Two-sided bounds on the π ionization energies of cyclopropenethione

Cyclopropenethione, C₃H₂S, is the planar ring C(S)–CH–CH, numbered 1 to 3 in that order, with S4 on C1. The ring atoms lie on a circle in the yz plane, with z pointing from its centre to C1 and numbers increasing from +z towards +y, and outside bonds are radial. Its bonds, and their symmetric copies, are C1–C2 = 1.43, C2–C3 = 1.34, C1–S4 = 1.62 and C–H = 1.09 Å. Ĥ is the Coulomb Hamiltonian of 4 π electrons (32 more are frozen) in 4 orbitals: π₁² π₂² of Hartree–Fock (RHF) in cc-pVDZ, and the 2 virtual π combinations closest to the STO-3G space. Its rounded integrals define a finite-basis problem, not the continuum one. Energies are in eV, with totals counted from E(RHF) = −512.207 Eh. The Fock levels are π₁ −14.63, π₂ −9.11 (71% on S4), π₃ 6.00 (50% each on C2 and C3) and π₄ 6.17 (61% on C1). Percentages are uncertified weights of orbitals on atoms and, below, of vectors in excitations i → a of the RHF determinant (only the largest are listed).

ψ is the lowest of 12 ¹A₁ states (in C₂v). Bound the vertical ionization energies I₁ ≤ I₂ ≤ …, counted within each symmetry, to ²B₁ states of C₃H₂S⁺ in the same orbitals, with trial spaces of up to n + 1 holes and n particles (1h, 2h1p, …) and sharp floors under higher levels. Bounds are rounded outwards. Widths are taken from the printed bounds; other table entries, intermediate steps and diagnostics use unrounded values.

As exceptions, the intervals for I + ε and comparisons between bounds come from the printed numbers. In the tables, the Ritz value θ₁ is an upper bound, and so is rounded up.

A converged Temple bound fixes ψ's energy at −0.8391. Counted from there, Ritz values θ_j are upper bounds on I_j. Let W be the Gram matrix of their residuals, with W₁₁ = σ₁². Let β_m be level m + 1, rounded down after an untimed diagonalization and proved by a Cholesky factorization, so that I_(m+1) ≥ β_m. If θ_m < β_m, the eigenvalues of the m×m matrix θ_j δ_jk − W_jk/√((β_m − θ_j)(β_m − θ_k)) are lower bounds on I₁ to I_m (Lehmann; Temple for m = 1).

²B₁ has 11 states, beginning with 94% π₂ hole, 77% π₁ hole, 71% π₂² → π₄ and 74% π₁ π₂ → π₄, and β₁ = 13.79, β₂ = 18.18 and β₃ = 21.99. The bare π₂ hole has θ = 9.114 + 0.839, and 32% of its variance is from 2h1p terms; its largest part is 33% π₁² π₂ → π₃². At 2h1p, θ₁ = 9.459, θ₂ = 14.253, W₁₁ = 12.02, W₂₂ = 7.849 and |W₁₂| = 0.6074. Temple gives I₁ ≥ 9.459 − 12.02/(13.79 − 9.459) ≈ 6.68. For m = 2 the diagonal is 9.459 − 12.02/8.721 = 8.08 and 14.253 − 7.849/3.927 = 12.25, and the coupling 0.6074/√(8.721×3.927) = 0.104, so I₁ ≥ 8.07 and I₂ ≥ 12.25.
space | size | ms | θ₁ | σ₁ | I₁ ≥ (m = 1) | I₁ ≥ (m = 2) | I₁ ≥ (m = 3) | I₂ without β₁
1h | 2 | 0.2 | 9.96 | 4.26 | 5.21 | 7.69 | – | [10.75, 15.47]
2h1p | 6 | 0.1 | 9.46 | 3.47 | 6.68 | 8.07 | 8.48 | [13.20, 14.26]
3h2p | 10 | 0.1 | 9.0031 | 0.283 | 8.9863 | 8.9942 | 8.9964 | [13.785, 13.802]
At 2h1p, m = 3 is 2.8 times as tight as Temple.

The best bounds, including those from β, compare with Koopmans' theorem (ε is the Fock level, as rounded) as follows, for the distinct tabulated levels enclosed to within 2 eV:
state | largest part | I | width/I | Koopmans' −ε | I + ε
1 ²B₁ | 94% π₂ hole | [8.9964, 9.0031] | 0.074% | 9.11 | [−0.1136, −0.1069]
2 ²B₁ | 77% π₁ hole | [13.79, 13.802] | 0.087% | 14.63 | [−0.840, −0.828]